OH⁸⁺ at a bond length of 0.8: a moment bootstrap for the energy, and which identities to add

An electron moves around two fixed nuclei on the z axis: A, of charge 8, at z = −0.4, and B, of charge 1, at z = 0.4. Its distances are a from A and b from B. E is the ground-state energy. In atomic units, without the constant Coulomb energy between A and B,
  H = −∇²/2 + V, with V = −8/a − 1/b.
A large variational calculation gives E ≈ −33.2515 (computed), and the continuum starts at 0. The task is to prove a lower bound without a basis set.

Use the prolate spheroidal coordinates λ = 5(a + b)/4 and μ = 5(a − b)/4, and let p = λ² − μ², so that λ ≥ 1, −1 ≤ μ ≤ 1 and V = 35μ/(2p) − 45λ/(2p). The lowest state is unique and has no nodes, so it is a function of λ and μ. With Δ = ∇²,
  |∇λ|² = 25(λ² − 1)/(4p), |∇μ|² = 25(1 − μ²)/(4p), ∇λ·∇μ = 0, Δλ = 25λ/(2p), Δμ = −25μ/(2p).

Let ψ be the lowest state, ⟨X⟩ the mean of X with weight |ψ|², and g = ∇ ln ψ. For any function f, ⟨f(H − E)⟩ = 0, which after integrating by parts reads
  ⟨f|g|²/2 + f(V − E) − Δf/4⟩ = 0.
For any vector field Y, integrating by parts gives
  ⟨Y·g + div Y/2⟩ = 0,
where div(h∇v) = ∇h·∇v + hΔv. Here Y and ∇f must stay bounded near the charges, have no jumps, and grow at most like a power, so that no boundary term is left. The bootstrap keeps a few of these identities, forgets that they come from a wave function, and allows any probability distribution of the configuration and of g that satisfies them. The bound is the lowest energy of any allowed distribution. An identity that this distribution already satisfies can't improve it alone. One that it violates may not either, if other distributions tie with it. To prove a bound, add the identities with multipliers, so that f and Y become sums. Completing the square in g gives
  ⟨f(V − E) − Δf/4 + div Y/2 − |Y|²/(2f)⟩ ≤ 0, provided that f ≥ 0.
So if the function in these brackets is nowhere negative with E₀ in place of E, then (E − E₀)⟨f⟩ ≥ 0, and E ≥ E₀. “Proved” means that this was verified rigorously for all configurations by Bernstein subdivision. Proved bounds are rounded down, and the gaps and their percentages come from the bounds and E as printed. Limits are for ε → 0⁺, and a vanishing probability can still add to a mean that is large there. The distributions are rounded, so they meet even the kept identities only to within about 3% of their terms.

Each round scans a list of 23 simple identities for single additions, taking each f with its matching Y. It also looks for groups, by adding all the identities up to some degree and, if they gain, dropping the least useful in turn. It sets aside additions that gain too little, are numerically doubtful, or would bring more than 6 new identities or 17 in all. Of the rest it keeps the one with the largest estimate of ln(old gap/new gap)/(n + 1), even if another has a better bound. Here n is the number of identities added, and the gap is to the computed E. Any other additions shown are picked afterwards, and only if their bounds are worse and don't nearly tie. The tests on the distributions also come afterwards, and play no part in the choice.

Start with (1) and (2):
  (1) f = 1: ⟨|g|²⟩/2 + 35⟨μ/p⟩/2 − 45⟨λ/p⟩/2 − E = 0.
  (2) Y = ∇λ: ⟨∇λ·g⟩ + 25⟨λ/p⟩/4 = 0.
With f = 1 and Y = 6.4∇λ, E ≥ −128 is proved, which leaves a gap of 95 to the computed E.
The allowed distribution with the lowest energy is about this one (computed), which no wave function has:
  probability 1 at λ = 1/ε + 1, μ = 0 (far away, in the midplane), with g = −6.4∇λ
  probability 13ε at λ = 1, μ = ε − 1 (at A), with g = −6.4∇λ

Round 1. Some of the candidate identities, tested on this distribution with E = −128:
  (3) Y = μ∇μ: ⟨μ∇μ·g⟩ + 25⟨1/p⟩/8 − 75⟨μ²/p⟩/8 = 0.
    Here the left side is 0 + 20.3 − 60.9 ≈ −40.6.
  (4) Y = ∇μ: ⟨∇μ·g⟩ − 25⟨μ/p⟩/4 = 0.
    Here the left side is 0 + 40.6 ≈ 40.6.
  (5) Y = μ²∇λ: ⟨μ²∇λ·g⟩ + 25⟨λμ²/p⟩/4 = 0.
    Here the left side is 0 + 40.6 ≈ 40.6.
Adding identities to those kept so far would give (computed):
  (3): E ≥ −37.9
  (3) and (4): E ≥ −33.8
  (4): E ≥ −40.5
  (5): no gain (meaning under about 1% of what is left to gain)
Keep (3) and (4). With f = 1 and Y = 3.24∇λ + (2.82 − 0.39μ)∇μ, E ≥ −33.76 is proved, which leaves a gap of 0.51.
The allowed distribution with the lowest energy is about this one (computed), which no wave function has:
  probability 0.963 at λ = 1.166, μ = −0.87 (0.12 from A), with g = −3.24∇λ − 3.16∇μ
  probability 0.037 at λ = 1.16, μ = 1 (on the axis, 0.064 from B), with g = −3.24∇λ − 2.43∇μ

Round 2. Some of the candidate identities, tested on this distribution with E = −33.76:
  (6) Y = μ²∇μ: ⟨μ²∇μ·g⟩ + 25⟨μ/p⟩/4 − 25⟨μ³/p⟩/2 = 0.
    Here the left side is −5.8 − 8.0 + 11.8 ≈ −2.0.
  (7) f = λ: ⟨λ|g|²⟩/2 − 25⟨λ/p⟩/8 − 45⟨λ²/p⟩/2 + 35⟨λμ/p⟩/2 − E⟨λ⟩ = 0.
    Here the left side is 37.5 − 6.2 − 52.1 − 26.2 + 39.4 ≈ −7.6.
  (8) Y = λ∇λ: ⟨λ∇λ·g⟩ + 75⟨λ²/p⟩/8 − 25⟨1/p⟩/8 = 0.
    Here the left side is −14.4 + 21.7 − 5.3 ≈ 2.0.
  (9) f = μ: ⟨μ|g|²⟩/2 + 25⟨μ/p⟩/8 − 45⟨λμ/p⟩/2 + 35⟨μ²/p⟩/2 − E⟨μ⟩ = 0.
    Here the left side is −25.7 − 4.0 + 33.7 + 23.0 − 27.0 ≈ 0.0.
  (10) Y = μ∇λ: ⟨μ∇λ·g⟩ + 25⟨λμ/p⟩/4 = 0.
    Here the left side is 9.37 − 9.35 ≈ 0.02.
Adding identities to those kept so far would give (computed):
  (6): E ≥ −33.35
  (7) and (8): no gain
  (9) and (10): E ≥ −33.41
Keep (6). With f = 1 and Y = 3.216∇λ + (2.9833 − 0.39μ − 0.185μ²)∇μ, E ≥ −33.355 is proved, which leaves a gap of 0.10.
The allowed distribution with the lowest energy is about this one (computed), which no wave function has:
  probability 0.744 at λ = 1.168, μ = −0.73 (0.18 from A), with g = −3.22∇λ − 3.17∇μ
  probability 0.25 at λ = 1.17, μ = −1 (on the axis, 0.068 from A), with g = −3.22∇λ − 3.19∇μ
  probability 0.006 at λ = 1.17, μ = 1 (on the axis, 0.068 from B), with g = −3.22∇λ − 2.41∇μ

Round 3. Some of the candidate identities, tested on this distribution with E = −33.355:
  (10) as above.
    Here the left side is 9.70 − 9.61 ≈ 0.09.
  (9) as above.
    Here the left side is −25.2 − 4.1 + 34.6 + 20.5 − 26.3 ≈ −0.5.
  (8) as above.
    Here the left side is −13.7 + 20.4 − 5.0 ≈ 1.7.
  (11) f = μ²: ⟨μ²|g|²⟩/2 − 25⟨1/p⟩/8 + 75⟨μ²/p⟩/8 − 45⟨λμ²/p⟩/2 + 35⟨μ³/p⟩/2 − E⟨μ²⟩ = 0.
    Here the left side is 20.9 − 5.0 + 11.0 − 30.8 − 17.7 + 21.8 ≈ 0.2.
  (12) f = λ²: ⟨λ²|g|²⟩/2 + 25⟨1/p⟩/8 − 75⟨λ²/p⟩/8 − 45⟨λ³/p⟩/2 + 35⟨λ²μ/p⟩/2 − E⟨λ²⟩ = 0.
    Here the left side is 43.7 + 5.0 − 20.4 − 57.1 − 31.4 + 45.5 ≈ −14.7.
  (5) as above.
    Here the left side is −8.65 + 8.56 ≈ −0.09.
  (7) as above.
    Here the left side is 37.4 − 5.8 − 48.8 − 26.9 + 39.0 ≈ −5.1.
  (13) Y = λ∇μ: ⟨λ∇μ·g⟩ − 25⟨λμ/p⟩/4 = 0.
    Here the left side is −9.67 + 9.61 ≈ −0.06.
Adding identities to those kept so far would give (computed):
  (10): no gain
  (7) and (8): no gain
  (5), (8), (9), (10), (11) and (12): E ≥ −33.265
  (13): no gain
Keep (5), (8), (9), (10), (11) and (12). Leaving one of them out would give, for example (computed):
  (8), (9), (10), (11) and (12) alone: E ≥ −33.306
  (5), (8), (9), (10) and (12) alone: E ≥ −33.305
With f = 1 − 0.404μ + 0.0034λ² − 0.2752μ² and Y = (3.1805 + 0.054λ − 1.3μ − 0.9μ²)∇λ + (2.89826 − 1.734μ − 0.944μ²)∇μ, E ≥ −33.2654 is proved, which leaves a gap of 0.014.
One more round was tried, but did not end in a better proved bound.

With 11 identities, the gap is 0.015% of the first one, and 0.042% of the binding energy.